Free energy of the hard-core lattice gas on a three-dimensional net with coordination 4 and 5

The infinite net has sites A, B, C and D in each cell (x,y,z). The bonds are A–B, A–C, A–C(−1,0,0), A–C(0,0,−1), A–D(0,1,−1), B–C(0,−1,0), B–D, B–D(0,0,−1), C–D and their translates, where a bare letter means cell 0. Each site holds n = 0 or 1 particles. The Boltzmann weight has a factor (1 − nᵢnⱼ) for each bond and (1/2)^nᵢ for each site. Z sums these weights on a box of N sites with free boundaries. Bound p = lim (ln Z)/N, which is −βf per site.

Bounds are rounded outwards (lower ones down, upper ones up). Gaps and percentages come from the printed numbers.

Label sublattices by y mod 2, and give the states 0, 1 independent probabilities (2/3, 1/3) on A₀, B₁, C₁ and D₀; (1, 0) on A₁, B₀, C₀ and D₁, which breaks no exclusion. By Gibbs–Bogoliubov, p is at least any state's entropy plus its mean log weight, here 0.3183 + (1/6) ln(1/2), so p ≥ 0.2027.

Order the sites by z, then y, then x, then letter, and write the weight as a product of one factor W per site, which depends on that site and on a few earlier ones, its shield. Summing over the last site turns its W into a number R(shield), and so on backwards, so each site multiplies Z by between min R and max R. Moving a positive factor from some sites in one W to their translates in another leaves p unchanged, and can make R more even. Each site is numbered 0, and its shield 1, 2, … is the first k of its list, but always includes those before the semicolon, with which it interacts.
A: C(−1,0,0), D(0,1,−1), C(0,0,−1); C(0,−1,0), D(0,0,−1), D(1,1,−1), C(1,0,−1), C(1,−1,0), D(0,2,−1), C(0,1,−1)
B: A, C(0,−1,0), D(0,0,−1); D(0,−1,0), D(0,1,−1), D(1,1,−1), C(1,0,−1), C(1,−1,0), D(−1,0,0), D(0,2,−1)
C: A; D(1,1,−1), B, D(0,1,−1), C(1,0,−1), D(0,2,−1), C(1,−1,0), C(0,−1,0), C(0,1,−1), D(1,0,−1)
D: C, B; C(0,−1,0), D(0,−1,0), D(−1,0,0), C(1,−1,0), C(−1,−1,0), D(1,−1,0), C(−1,0,0), D(−1,−1,0)
States that break an exclusion within the shield cannot occur, and are left out.

With nothing moved, only the sites that interact with site 0 matter.
A: W = (1 − n₀n₁)(1 − n₀n₂)(1 − n₀n₃) · (1/2)^n₀, so R(000) = 1 + 1/2 = 3/2, and otherwise R = 1.
B: W = (1 − n₀n₁)(1 − n₀n₂)(1 − n₀n₃) · (1/2)^n₀, so R(000) = 1 + 1/2 = 3/2, and otherwise R = 1.
C: W = (1 − n₀n₁) · (1/2)^n₀, so R(0) = 1 + 1/2 = 3/2, R(1) = 1.
D: W = (1 − n₀n₁)(1 − n₀n₂) · (1/2)^n₀, so R(00) = 1 + 1/2 = 3/2, R(01) = R(10) = R(11) = 1.
Hence 1 × 1 × 1 × 1 ≤ e^(4p) ≤ 3/2 × 3/2 × 3/2 × 3/2, and 0.000 ≤ p ≤ 0.406.

At k = 1, move factors from 1 of B to 0 of A; 2 of B to 0 of C; 3 of B to 0 of D; 1 of C to 0 of A; 2 of D to 0 of B and 1 of D to 0 of C.
A: W = (1 − n₀n₁)(1 − n₀n₂)(1 − n₀n₃) · (1/2)^n₀ · (8/9)^n₀ · (5/7)^n₀, so R(000) = 1 + 20/63 = 83/63, and otherwise R = 1.
B: W = (1 − n₀n₁)(1 − n₀n₂)(1 − n₀n₃) · (1/2)^n₀ · (9/8)^(n₁ + n₂ + n₃) · (5/6)^n₀, so R(000) = 1 + 5/12 = 17/12, R(001) = R(010) = R(100) = 9/8, R(011) = R(101) = R(110) = 81/64, R(111) = 729/512.
C: W = (1 − n₀n₁) · (1/2)^n₀ · (8/9)^n₀ · (7/5)^n₁ · (5/6)^n₀, so R(0) = 1 + 10/27 = 37/27, R(1) = 7/5.
D: W = (1 − n₀n₁)(1 − n₀n₂) · (1/2)^n₀ · (8/9)^n₀ · (6/5)^(n₁ + n₂), so R(00) = 1 + 4/9 = 13/9, R(01) = R(10) = 6/5, R(11) = 36/25.
Hence 1 × 9/8 × 37/27 × 6/5 ≤ e^(4p) ≤ 83/63 × 729/512 × 7/5 × 13/9, and 0.153 ≤ p ≤ 0.334.

Next, arbitrary moved factors are optimized for each side separately, the lower one by a local search. The upper bound is then the Markov entropy decomposition, which replaces the entropy per site by that of a site given its shield. Gaps are relative to Δ ≈ 0.262, the midpoint of the best bounds.
k | shield states | p ≥ | p ≤ | gap/Δ | time
1 | 22 | 0.248 | 0.312 | 24% | 0.1 s
2 | 24 | 0.248 | 0.301 | 20% | 0.1 s
3 | 28 | 0.250 | 0.291 | 16% | 0.1 s
4 | 48 | 0.253 | 0.281 | 11% | 0.1 s
6 | 164 | 0.2552 | 0.2652 | 3.8% | 0.2 s
8 | 584 | 0.2578 | 0.2642 | 2.4% | 0.4 s
10 | 1,734 | 0.2607 | 0.2635 | 1.1% | 3 s

The Bethe approximation, 0.2604, lies 0.11% of Δ below the best lower bound. At k = 8, the upper bound is 0.406 with nothing moved, 0.3120 with one-site factors, 0.2663 with pairs and 0.2642 with triples, as with all factors.

The local distribution that attains the k = 10 upper bound has, uncertified, ⟨nᵢ⟩ = 0.168, against 0.167 in the product state. With the weight (1/2)^(nᵢ) changed to w^(nᵢ), w = 5/12 gives p ≤ 0.2341 and w = 3/5 gives p ≤ 0.2954. As p is convex in ln w, with slope ⟨nᵢ⟩, chords to p ≥ 0.2607 prove 0.145 ≤ ⟨nᵢ⟩ ≤ 0.191, averaged over sites. For the entropy s = p − ⟨nᵢ⟩ ln(1/2) that means 0.361 ≤ s ≤ 0.396, out of ln 2 = 0.693.